Can He₂H₂⁵⁺ as a rectangle hold together at any size?

Nuclei 1,2 (charge 1) are at height z = 0.8a, 0.5a from the z axis, at azimuths 0° and 180°; nuclei 3,4 (charge 2) are at height z = −0.8a, 0.5a from the z axis, at azimuths 0° and 180°. They are held fixed. An electron in ℝ³, at distances r₁, …, r₄ from them, has H = −½Δ − 1/r₁ − 1/r₂ − 2/r₃ − 2/r₄ in atomic units. Does its ground energy E(a), plus the nuclear repulsion, ever fall below He⁺'s −2? If the charges are multiplied by t, below which t* does some size fall under the scaled atom's −2t²?

Bounds are rounded outwards (lower ones down, upper ones up), with coefficients of −1/a² rounded up and sizes after "up to" rounded down. The gap comes from the printed bounds.

The point group C₂v makes the sites within {1,2} and {3,4} equivalent. The repulsion is u/a with u = 5/1 + 4/1.6 + 4/1.89, which with exact distances is between 9.61 and 9.62. So He₂H₂⁵⁺ can be bound only where B = a(−2 − E) exceeds u.

Large a. For any vector field F, ‖∇ψ + Fψ‖² ≥ 0 shows that E is above the least value of W = potential + ½div F − ½F². Take F radial, of size Z(1 − r²/(0.5a)²), within 0.5a of each nucleus Z, and zero elsewhere. There the other charges Z′, at distances xa, attract by at most Φ/a + Gr/a², with Φ = Σ Z′/x and G = Σ Z′/(x(x − 0.5)). So W ≥ −Z²/2 − Φ/a − Gr/a² + (Z²r²/2 − 2Zr)/(0.5a)². Minimizing over r leaves −Z²/2 − Φ/a − (2 + 0.25G/Z)²/(0.5a²). Outside, W is harmonic, and it jumps up on leaving a sphere, so it is no lower. With exact distances and Φ and G rounded up, E is above the least of these:
site 1: Φ = 1/1 + 2/1.6 + 2/1.89 ≈ 3.31 and G = 1/(1×0.5) + 2/(1.6×1.1) + 2/(1.89×1.39) ≈ 3.91, giving −0.5 − 3.31/a − 17.8/a²;
site 3: Φ = 2/1 + 1/1.6 + 1/1.89 ≈ 3.16 and G = 2/(1×0.5) + 1/(1.6×1.1) + 1/(1.89×1.39) ≈ 4.96, giving −2 − 3.16/a − 13.8/a².

Small a. E rises with a (Lieb–Simon) from the united atom's −18, so B ≤ u up to a = 9.61/16 ≥ 0.6. Birman–Schwinger floors carry that on. They keep 2 shells of Sturmians a site, and overstate the attraction by giving all later shells the next one's strength, 1/3:
E(0.6) ≥ −7.87 covers a ≤ 9.61/5.87, so up to 1.6.
E(1.6) ≥ −5.72 covers a ≤ 9.61/3.72, so up to 2.5.
From 2.5 on, the large-a formula gives B ≤ 8.7 ≤ 9.61. So no size of this He₂H₂⁵⁺ is bound. With 1 shell the steps only get to 1.5. It takes 2 steps with 2 shells (20 ms) and 2 steps with 3 shells (30 ms).

Charges times t, at size a/t, have t² times the energy and t³ times the repulsion, so t* = sup B/u. (Below it the cluster beats one atom and bare nuclei, though it may still break up in other ways.) The floors below use 13 shells, or where starred Neumann bracketing with a sphere around each nucleus. Between rows E rises, and a²E lies above its chord, being a minimum of functions linear in a. That gives a ceiling on B throughout the stretch from the row before. The last column, from Gaussians, is uncertified.
a | E ≥ | B ≤ | B ≤, throughout | B ≈
0.25 | −11.53 | 2.39 | 2.89 | 2.38
0.5 | −8.297 | 3.15 | 3.15 | 3.15
0.75 | −6.638 | 3.48 | 3.48 | 3.48
1 | −5.626 | 3.63 | 3.63 | 3.62
1.25 | −4.940 | 3.68 | 3.69 | 3.66
1.5 | −4.445 | 3.67 | 3.70 | 3.65
2 | −3.790 | 3.58 | 3.70 | 3.54
2.5 | −3.395 | 3.49 | 3.60 | 3.41
3 | −3.148 | 3.45 | 3.52 | 3.31
4 | −2.882 | 3.53 | 3.64 | 3.20
5 | −2.757 | 3.79 | 3.81 | 3.17
6 | −2.692 | 4.16 | 4.16 | 3.16
7.5 | −2.620* | 4.65 | 4.67 | 3.16
10 | −2.430* | 4.30 | 4.85 | 3.16
Beyond 10, the large-a formula gives B ≤ 4.54. At a = 1.25 a Sturmian trial function has E ≤ −4.919, so B reaches 3.64. The ceiling 4.85 comes from 7.5 ≤ a ≤ 10, where B is really about 3.16, so most of the slack there is in the floors. So 3.64/9.62 ≤ t* ≤ 4.85/9.61, or t* is in [0.378, 0.505], a gap of 34% of the lower end.